Bosons with three-body repulsion on the anisotropic triangular lattice at filling 1/2

Each site of the infinite anisotropic triangular lattice (parallel chains, joined by zigzag bonds) holds any number of bosons, n = b†b. A site has 2 chain bonds and 4 zigzag bonds.
H = −Σ_chain K_ij − 2 Σ_zigzag K_ij + Σ u_i, with K_ij = b_i†b_j + h.c. and u = −6n(n − 1) + (40/3)n(n − 1)(n − 2).
Bound e, the lowest energy per site at mean density ⟨n⟩ = 1/2.

Bounds and percentage ranges are rounded outwards (lower ends down, upper ends up), and the tail's coefficients down. Gaps and other percentages come from the printed numbers.

Anderson's bound writes H as a sum of overlapping cluster Hamiltonians h, each at least its lowest level. A chemical potential handles the density: replacing u by v = u + 13.44n shifts e by 6.72. Each h conserves N = Σ n, so small N can be diagonalized (levels at or near the minimum are rounded down, to certified floors). For the tail of large N, h is bounded by a sum of one-site floors, since ±K_ij ≤ n_i + n_j.
A chain bond has h = −K₁₂ + 0.1(v₁ + v₂). On |1, 1⟩, |2, 0⟩ (symmetrized) it is [2.688, −2; −2, 1.488]. For N = 0…4 the lowest levels are 0, 0.344, −0.0001, 0.456, 1.501. For whole n the floor is (4/3)n³ − 4.6n² + 3.6106n ≥ 5n − 10.513 on each end, so h ≥ 5N − 21.026, which is at least 3.974 from N = 5 on.
A zigzag bond has 2 times the h of a chain bond.
So e ≥ −6.72 − 0.0001 + 2 × (−0.0002) ≥ −6.721.

For the star of bonds around a site, let h be 0.5u + 6.11n at the centre, plus the mean of 0.11u + 1.19n − K over its 2 chain neighbours, plus the mean of 0.39u + 4.76n − 4K over its 4 zigzag neighbours. For N = 0…8 the lowest levels are 0, 0.266, 0.166, 0.111, 0.025, −0.002, 0.021, 0.114, 0.283, and none is below 0.554 from there to N = 16. For whole n the floor is (20/3)n³ − 23n² + 17.443n ≥ 5n − 13.781 on the centre, (11/15)n³ − 2.53n² + (227/120)n ≥ 5n − 12.295 on each of 2 tips and 1.3n³ − 4.485n² + 3.375n ≥ 5n − 10.79 on each of 4 tips, so h ≥ 5N − 81.531, which is at least 3.469 from N = 17 on. The stars add up to H with u replaced by u + 12.06n, so e ≥ −6.03 − 0.002 ≥ −6.032.

Trial states bound e from above. The best Gutzwiller product of one-site states that was found has probabilities P(0), P(1), … ≈ 0.617, 0.269, 0.112, 0.002, <0.001, … with |⟨b⟩| = 0.68. From its unrounded amplitudes, on-site energy −1.248 and hopping −4.629 give e ≤ −5.877. Products of clusters of 2 sites, holding 1/4 of the zigzag bonds, give −5.881. Those of 3 sites, holding 1/3 of the chain bonds and 1/3 of the zigzag bonds, give −5.884. Those of 4 sites, holding 1/4 of the chain bonds and 1/2 of the zigzag bonds, give −5.887.

In the table, a cluster's bonds first have equal weights within a class, each with its share of its ends. Then each u, n and bond gets its own weight. The chemical potential is optimized for every entry. Sectors up to the listed N are certified one by one, on symmetric states, which hold the lowest level by Perron–Frobenius. A star's rim is the bonds among its tips. Gaps from the reweighted bounds to −5.887 are relative to T = 4.63, the size of the hopping energy in the cluster product.
clusters | sites | N ≤ | states in the largest sector | e ≥ (equal) | e ≥ (reweighted) | gap | seconds
bonds | 2, 2 | 24 | 13 | −6.721 | −6.721 | 18% | 0.09
triangles | 3 | 8 | 25 | −6.300 | −6.295 | 8.8% | 0.05
two triangles on one bond | 4, 4 | 10 | 146 | −6.104 | −6.101 | 4.6% | 0.3
stars | 7 | 17 | 5104 | −6.032 | −6.032 | 3.1% | 2
stars with their rims | 7 | 17 | 25773 | −6.031 | −6.026 | 3.0% | 11

Once averaged over the lattice's symmetries, a state has the same ⟨n⟩, ⟨u⟩ and ⟨K⟩ throughout each class, and reweighting exploits that. The optimum of the equally weighted stars with their rims has these uncertified averages:
part | averages | its best share of the class's u or K
α: 1 site of degree 6 | ⟨n⟩ = 0.50, ⟨u⟩ = −1.382 | 0.37
β: 2 sites of degree 3 | ⟨n⟩ = 0.51, ⟨u⟩ = −1.431 | 0.18
γ: 4 sites of degree 3 | ⟨n⟩ = 0.50, ⟨u⟩ = −1.394 | 0.45
2 chain bonds α–β | ⟨K⟩ = 0.92 | 0.72
4 zigzag bonds α–γ | ⟨K⟩ = 0.92 | 0.75
4 zigzag bonds β–γ | ⟨K⟩ = 0.94 | 0.25
2 chain bonds γ–γ | ⟨K⟩ = 0.92 | 0.28
After reweighting, ⟨u⟩ = −1.400 on sites, ⟨K⟩ = 0.92 on chain bonds and ⟨K⟩ = 0.93 on zigzag bonds. Leaving the weights of n, of u or of the bonds unoptimized gives −6.031, −6.030 or −6.031. With all weights free, also making equivalent sites agree on every P(n) up to n = 4 adds nothing visible. At the reweighted optimum (−6.026) the 7-site cluster has N = 0 and 5 with weights 0.30 and 0.70, and P(n) ≈ 0.631, 0.240, 0.126, 0.003, <0.001, … on a site of degree 6, against 0.617, 0.268, 0.113, 0.002, <0.001, … in the cluster product. Thus −6.026 ≤ e ≤ −5.887, and the Gutzwiller bound is too high by 0.21% to 3.3% of T.

With the hopping scaled by s, using reweighted stars:
s | e ≥ | Gutzwiller e ≤ | its largest |⟨b⟩|
1/4 | −3.149 | −3.004 | 0.24
1/2 | −3.875 | −3.695 | 0.62
3/4 | −4.901 | −4.742 | 0.66
5/4 | −7.200 | −7.048 | 0.69
3/2 | −8.390 | −8.238 | 0.69
2 | −10.823 | −10.650 | 0.70
As e is concave in s, the true hopping energy at s = 1 is at least (−10.823 + 5.887)/1 = −4.936 and at most (−5.887 + 3.875)/0.5 = −4.024.